Charge transfer with four strictly correlated electrons on 8 sites of a square lattice

A finite lattice model has four electrons, at most two per site. The sites are A (1,0), B (1,1), C (2,1), D (0,2), E (1,2), F (2,2), G (3,2), H (1,3):

    A
    B C
  D E F G
    H

The softened Coulomb pair energy 120/√(r² + 1) is rounded to w = 85, 69, 54, 49, 40, 38 at squared distances r² = 1, 2, 4, 5, 8, 9. A pair on one site has w = 120. For 0 ≤ x ≤ 0.8 the mean occupations are ρ = A 0.6, B 0.8 − x, C 0.2 + x, D x, E 0.3, F 0.6, G 0.5, H 1 − x. A plan is a mixture of configurations (lists of occupied sites) with these means, and V(x) is the least mean repulsion of any plan.

The pair energies are
    A   B   C   D   E   F   G   H
A 120  85  69  49  54  49  40  38
B     120  85  69  85  69  49  54
C         120  49  69  85  69  49
D             120  85  54  38  69
E                 120  85  54  85
F                     120  85  69
G                         120  49
H                             120

Lower bounds. For a potential u on the sites, let c be the least of repulsion minus summed u over the 266 configurations. Averaging over a plan gives V(x) ≥ c + Σ u_i ρ_i(x), a line of slope u_C + u_D − u_B − u_H. Each u below is optimal at the stated x, and a configuration that attains c is in brackets.
1. At x = 0, u = (0, 56, 47, 20, 68, 67, 11, 31) has c = 364 − 154 = 210 (ABFH) and Σuρ = 151.3 − 20x, so V ≥ 361.3 − 20x.
2. At x = 0.8, u = (0, 41, 65, 9, 54, 70, 25, 13) has c = 355 − 144 = 211 (ACDF) and Σuρ = 129.5 + 20x, so V ≥ 340.5 + 20x.
3. Lines 1 and 2 cross at x = 0.52, where u = (0, 52, 48, 16, 65, 61, 5, 20) has c = 355 − 125 = 230 (ACDF) and Σuρ = 129.8 − 8x, so V ≥ 359.8 − 8x.
4. Lines 1 and 3 cross at x ≈ 0.13, where u = (0, 53, 47, 17, 65, 59, 3, 20) has c = 364 − 132 = 232 (ABFH) and Σuρ = 128.2 − 9x, so V ≥ 360.2 − 9x.
5. Lines 2 and 3 cross at x ≈ 0.69, where u = (0, 49, 48, 16, 62, 61, 8, 20) has c = 355 − 125 = 230 (ACDF) and Σuρ = 128 − 5x, so V ≥ 358 − 5x.

Upper bounds. At both ends, and wherever the highest line changes, a plan attains it:
x = 0: 0.4 ABFH + 0.2 AEGH + 0.1 BCFH + 0.1 BCGH + 0.1 BEGH + 0.1 BFGH costs 0.4·364 + 0.2·320 + 0.1·411 + 0.1·355 + 0.1·376 + 0.1·375 = 361.3.
Lines 1 and 4, x = 1.1/11 = 0.1: 0.3 ABFH + 0.3 AEGH + 0.2 BCFH + 0.1 BCGH + 0.1 BDFG costs 0.3·364 + 0.3·320 + 0.2·411 + 0.1·355 + 0.1·364 = 359.3.
Lines 4 and 3, x = 0.4: 0.3 ACDF + 0.3 AEGH + 0.2 BCFH + 0.1 BCGH + 0.1 BDFG costs 0.3·355 + 0.3·320 + 0.2·411 + 0.1·355 + 0.1·364 = 356.6.
Lines 3 and 5, x = 1.8/3 = 0.6: 0.3 ACDF + 0.2 ACFH + 0.2 CDEG + 0.1 AEGH + 0.1 BCGH + 0.1 BDFG costs 0.3·355 + 0.2·359 + 0.2·364 + 0.1·320 + 0.1·355 + 0.1·364 = 355.
Lines 5 and 2, x = 17.5/25 = 0.7: 0.3 ACDF + 0.3 CDEG + 0.2 ACFH + 0.1 ADFG + 0.1 BCGH costs 0.3·355 + 0.3·364 + 0.2·359 + 0.1·315 + 0.1·355 = 354.5.
x = 0.8: 0.4 ACDF + 0.3 CDEG + 0.1 ACFH + 0.1 ACGH + 0.1 CDFG costs 0.4·355 + 0.3·364 + 0.1·359 + 0.1·314 + 0.1·380 = 356.5.
Mixing neighbouring plans attains it in between, so V is exact throughout. Its greatest sag below its end-to-end chord is 2.7, and relative to that the largest gap was 176% with 2 lines, 10% with 3 and 9.9% with 4.

At a kink two potentials are optimal, so their difference stops a combination of counts n from fluctuating:
x | slope | in every optimal plan
0.1 | −20 → −9 | 3n(AC) − 5n(FG) − 8n(H) = −10, and also n(FGH) = 2
0.4 | −9 → −8 | 2n(FG) + n(C) − n(BD) = 2
0.6 | −8 → −5 | n(G) − n(BE) = 0
0.7 | −5 → 20 | 25n(CG) + 17n(F) + 8n(A) + n(DH) = 51, and also n(ABE) = 1
For any bias b between −5 and 20, V(x) − bx is least at x = 0.7.